A moment hierarchy for spins 1 on a polyhedron of 8 triangles and 6 quadrilaterals

All 12 sites have spin s = 1. H = Σ J Sᵢ·Sⱼ over 24 bonds:
J = 1 on the path 1–2–…–12, 1–3, 1–6, 2–5, 4–6, 4–10, 5–9, 7–9, 7–10, 7–12, 8–11, 8–12, 9–11, 10–12
It has 531,441 states and 6 site symmetries. Enclose its ground-state energy E₀.

Bounds are rounded outwards (lower ones down, upper ones up). Gaps and percentages come from the printed bounds.

Luttinger–Tisza. As a matrix, J + diag(μ) ⪰ 0 for μ = 2 on {1,2,3,8,11,12} and 3 on {4,5,6,7,9,10}. Then H + ½Σ μSᵢ² is a sum of squares, and E₀ ≥ −½Σ μ s(s+1) = −½(6×2×2 + 6×3×2) ≥ −30.000. With s² instead, unentangled states have ⟨H⟩ ≥ −15.000.

Or split H into solvable pieces and their symmetry images, and add up the minima. S(A) sums the spins on the sites A:
  0.5 S₄·S(3,5,10) ≥ −0.5×1×(3 + 1) = −2; likewise S₄·S(3,6,10), S₅·S(2,4,9), S₅·S(2,6,9), S₆·S(1,4,7) and S₆·S(1,5,7)
  0.5 S(1,2,3)² ≥ 0
  0.5 S(7,8,12)² ≥ 0; likewise S(8,9,11)² and S(10,11,12)²
  0.5 S(7,9,10)² ≥ 0
Pairs in several pieces get their full J: 2×0.5 = 1 on 1–6, 4–5, 4–10 (and pairs equivalent by symmetry). Subtract the squares' s(s+1) terms, 7.5×2 = 15. So E₀ ≥ −6×2 − 15 = −27. Luttinger–Tisza's optimum would make 0.5 S₄·S(3,5,10) ≈ −2.50, below its minimum.

From above, couple spins of sizes a and b to c (a ⊗ b → c), step by step. In a coupled state Sᵢ acts as gᵢS(A) (projection theorem), with g = 1 at first. Joining A to B adds the energy K times the product S(A)·S(B), where K = Σ J gᵢgⱼ over the bonds between them:
  Align S(1,7,11) to 3: g = 1/3.
  Align S(2,9,12) to 3: g = 1/3.
  Align S(3,8,10) to 3: g = 1/3.
  S(2,9,12) with S₅, 3 ⊗ 1 → 2: product (6 − 12 − 2)/2 = −4, K = 2×1×(1/3) = 2/3, energy −8/3; g scales by (12 − 4)/6 = 4/3 and −1/3.
  S(1,7,11) with S₆, 3 ⊗ 1 → 2: product (6 − 12 − 2)/2 = −4, K = 2×1×(1/3) = 2/3, energy −8/3; g scales by (12 − 4)/6 = 4/3 and −1/3.
  S(1,6,7,11) with S(2,5,9,12), 2 ⊗ 2 → 2: product (6 − 6 − 6)/2 = −3, K = 5×1×(4/9)×(4/9) + 1×(−1/3)×(−1/3) = 89/81, energy −89/27; g scales by 1/2 and 1/2.
  S(1,2,5,6,7,9,11,12) with S₄, 2 ⊗ 1 → 3: product (12 − 6 − 2)/2 = 2, K = 2×1×(−1/6) = −1/3, energy −2/3; g scales by (6 + 2)/12 = 2/3 and 1/3.
  S(1,2,4,5,6,7,9,11,12) with S(3,8,10), 3 ⊗ 3 → 0: product (0 − 12 − 12)/2 = −12, K = 10×1×(4/27)×(1/3) + 2×1×(1/3)×(1/3) = 58/81, energy −232/27.
So E₀ ≤ −2×8/3 − 89/27 − 2/3 − 232/27 = −161/9, with S = 0.

Matrix-product states of spin 0 keeping 10, 30, 100 and 141 multiplets (0.9 s) certify E₀ ≤ −20.034, −20.113, −20.115 and −20.115. From below, minimize ⟨H⟩ over moments that obey ⟨O†O⟩ ≥ 0 for O in a growing span of operators, and two commutator conditions that any ground state meets. Quadratics are Sᵢ·Sⱼ, Sᵢ×Sⱼ and the symmetric traceless tensors SᵢᵃSⱼᵇ (also with i = j). Gaps are relative to the best trial energy, −20.115:
  the identity and the 12 spins, which is Luttinger–Tisza with the best μ (16 moments, <0.1 s): E₀ ≥ −30.000, gap 49%
  + quadratics on the 24 bonds (194 moments, 0.1 s): E₀ ≥ −21.109, gap 4.9%
  + quadratics on 48 pairs within distance 2 (385 moments, 0.3 s): E₀ ≥ −20.771, gap 3.3%
  + quadratics on all 66 pairs (426 moments, 0.5 s): E₀ ≥ −20.715, gap 3.0%
  + ⟨[H, Sᵢ·Sⱼ×Sₖ]⟩ = 0 (426 moments, 0.4 s): E₀ ≥ −20.700, gap 2.9%
  + ⟨[O†, [H, O]]⟩ ≥ 0 (426 moments, 2 s): E₀ ≥ −20.572, gap 2.3%
  + Sᵢ(Sⱼ·Sₖ) and Sᵢ·Sⱼ×Sₖ on connected sites (2919 moments, 15 s): E₀ ≥ −20.245, gap 0.65%
So −1.6871 ≤ E₀/12 ≤ −1.6762. Entanglement gains at least −15 + 20.115 = 5.115, and the enclosure's width, 0.13, is 2.5% of that.

The quadratics gain 9.285 in reaching −20.715. That bound falls to −21.504 (8% of the gain lost) without Sᵢ·Sⱼ, falls to −24.652 (42% of the gain lost) without Sᵢ×Sⱼ and falls to −20.725 (under 1% of the gain lost) without the tensors.

Uncertified mean ⟨Sᵢ·Sⱼ⟩ in the last relaxation (trial state in brackets), for 39 of the 66 pairs:
  distance 1: −0.747 (−0.733) on 3 pairs like 1–2, −1.412 (−1.413) on 3 pairs like 1–6, −0.633 (−0.631) on 3 pairs like 4–5, −1.188 (−1.174) on 3 pairs like 4–10, −0.678 (−0.675) on 6 pairs like 7–8, −0.645 (−0.644) on 3 pairs like 7–9, −0.766 (−0.760) on 3 pairs like 8–11
  distance 2: 0.492 (0.491) on 6 pairs like 1–4
  distance 3: −0.371 (−0.390) on 6 pairs like 1–8
  distance 4: 0.675 (0.699) on 3 pairs like 1–11
The pieces' gap of 34% arises as the trial state's unrounded correlations give 0.5 S₄·S(3,5,10) ≈ −1.61 against −2, 0.5 S(1,2,3)² ≈ 0.80 against 0, 0.5 S(7,8,12)² ≈ 0.89 against 0 and 0.5 S(7,9,10)² ≈ 1.1 against 0.

With ⟨H⟩ at most the trial energy, quadratics and commutators certify that in any ground state ⟨Sᵢ·Sⱼ⟩, averaged over the 3 pairs like 4–5, is in [−0.755, −0.496], out of [−2, 1]. Likewise S(S+1) ≤ 2, so the total spin is at most 1.